Partition function of an Ising spin glass on a 3×4 grid with both diagonals

Spins σ = ±1 on sites a to l have H = −ΣJσσ′ over 29 bonds.
J = 1: bc, be, cg, ei, fg, fj, fk, gh, hk, hl, ij
J = −1: ab, af, bf, cd, cf, ef, ej, gk
J = 3: dh, fi, gl, kl
J = −3: ae, bg, ch, dg, gj, jk
Bound ln Z at kT = 3.

Bounds are rounded outwards (lower ones down, upper ones up), and the gaps between them come from the printed numbers.

As a trial state, keep only the tree ae, be, bf, bg, cf, ch, dh, fi, gl, jk, kl. Correlations multiply along it, with t₁ = tanh(1/3) = 0.3215 and t₃ = tanh(1) = 0.7616, so the other bonds' J⟨σσ⟩ are: ab via e, t₁t₃; af via eb, −t₁²t₃; bc via f, t₁²; cd via h, t₃²; cg via fb, −t₁²t₃; dg via hcfb, −3t₁²t₃³; ef via b, t₁²; ei via bf, −t₁²t₃; ej via bglk, −t₁t₃⁴; fg via b, t₁t₃; fj via bglk, −t₁t₃⁴; fk via bgl, t₁t₃³; gh via bfc, t₁²t₃²; gj via lk, 3t₃³; gk via l, −t₃²; hk via cfbgl, t₁²t₃⁴; hl via cfbg, t₁²t₃³; ij via fbglk, −t₁t₃⁵. Gibbs–Bogoliubov adds (2t₁² + 2t₁t₃ − 3t₁²t₃ + 3t₃³ + t₁²t₃² + t₁t₃³ − 2t₁²t₃³ − 2t₁t₃⁴ + t₁²t₃⁴ − t₁t₃⁵)/T to 12 ln 2 + 8 ln cosh(1) + 3 ln cosh(1/3), so ln Z ≥ 12.495. Retuning the tree's correlations gives 12.617, with jk moving most, to −0.92.

If a random tree contains each bond with probability ρ, then H is the mean of tree models with couplings J/ρ, and convexity bounds ln Z from above. With the three trees
ae, bc, be, bg, cd, fg, fi, fj, fk, gh, kl
ab, bg, cf, cg, ch, dg, ef, ei, gj, hl, jk
af, bf, ch, dh, ej, fi, gj, gk, gl, hk, ij
equally likely, ln Z ≤ 12 ln 2 + (19/3) ln cosh(1) + 2 ln cosh(3) + (8/3) ln cosh(3/2) ≤ 17.965. Weighting all spanning trees by Π|J| makes ρ = |J| times the effective resistance: it runs from about 0.18 on gk to about 0.70 on ae. The unrounded values give 17.679.

Any n sites can hold Σρ ≤ n − 1, and within that limit the best ρ evens out |J|/ρ. Taking the densest part each time, and then contracting it, gives the bonds among b, c, d, f, g, h, j, k, l, with Σ|J| = 36 for eight tree bonds; then the rest, with Σ|J| = 13 for three tree bonds. So ln Z ≤ 12 ln 2 + 8 ln cosh(3/2) + 3 ln cosh(13/9) ≤ 17.578, whatever the signs.

Splitting Z by the relative signs of some spins merges them into one, which feels the sum of their fields. Each line bounds one branch's ln Z with its own best ρ, after any constant ΣJσσ′/T among the merged spins.
g = h: field −3b − 2c + f − 3j + 4l; 1/3 + 11 ln 2 + 3 ln cosh(13/9) + 6 ln cosh(4/3) + ln cosh(1/3) ≤ 14.6731
g = −h: field −3b + 4c − 6d + f − 3j − 2k + 2l; −1/3 + 11 ln 2 + ln cosh(2) + ln cosh(5/3) + 5 ln cosh(22/15) + 3 ln cosh(13/9) ≤ 16.1681
g = h = j: field −3b − 2c − e + 2f + i − 3k + 4l; −2/3 + 10 ln 2 + 2 ln cosh(5/3) + 6 ln cosh(4/3) + ln cosh(1/3) ≤ 12.5807
g = h = −j: field −3b − 2c + e − i + 3k + 4l; 4/3 + 10 ln 2 + 2 ln cosh(5/3) + 6 ln cosh(11/9) + ln cosh(1/3) ≤ 14.0103
g = −h = j: field −3b + 4c − 6d − e + 2f + i − 5k + 2l; −4/3 + 10 ln 2 + ln cosh(2) + 3 ln cosh(5/3) + 2 ln cosh(3/2) + 3 ln cosh(13/9) ≤ 14.0761
g = −h = −j: field −3b + 4c − 6d + e − i + k + 2l; 2/3 + 10 ln 2 + ln cosh(2) + ln cosh(5/3) + ln cosh(4/3) + 4 ln cosh(5/4) + 2 ln cosh(7/6) ≤ 14.3142
The table sums Z over these branches and those of further splits, giving each its own retuned tree for the lower bound. The spins are picked greedily for the upper bound, in an untimed search. Gaps are relative to ln Z − 12 ln 2, which by enumeration is 4.769.
spins merged | ln Z ≥ | ln Z ≤ | gap | time
gh | 12.881 | 16.371 | 73% | 0.2 s
ghj | 12.938 | 15.309 | 50% | 0.2 s
ghjf | 13.015 | 14.364 | 28% | 0.4 s
ghjfb | 13.049 | 13.610 | 12% | 0.6 s
ghjfbe | 13.073 | 13.284 | 4.4% | 0.9 s
ghjfbek | 13.086 | 13.090 | 0.084% | 0.8 s
ghjfbekc | 13.086 | 13.087 | 0.021% | 0.3 s

Of 24 rings of 3 bonds, 14 are frustrated; of 48 rings of 4 bonds, 25 are frustrated. Enumeration gives the levels −29 (×6), −27 (×14), −25 (×14), −23 (×26), … and ln Z = 13.087. Bethe's choice ρ = 1 gives 13.692, which the bounds already show to be too high. At other temperatures, without branching, ln Z is bounded as follows.
T | tree ≥ | exact | reweighted ≤
12 | 8.60 | 8.68 | 9.06
6 | 9.46 | 9.71 | 11.11
3/2 | 21.36 | 21.78 | 33.39
3/4 | 40.23 | 40.62 | 66.03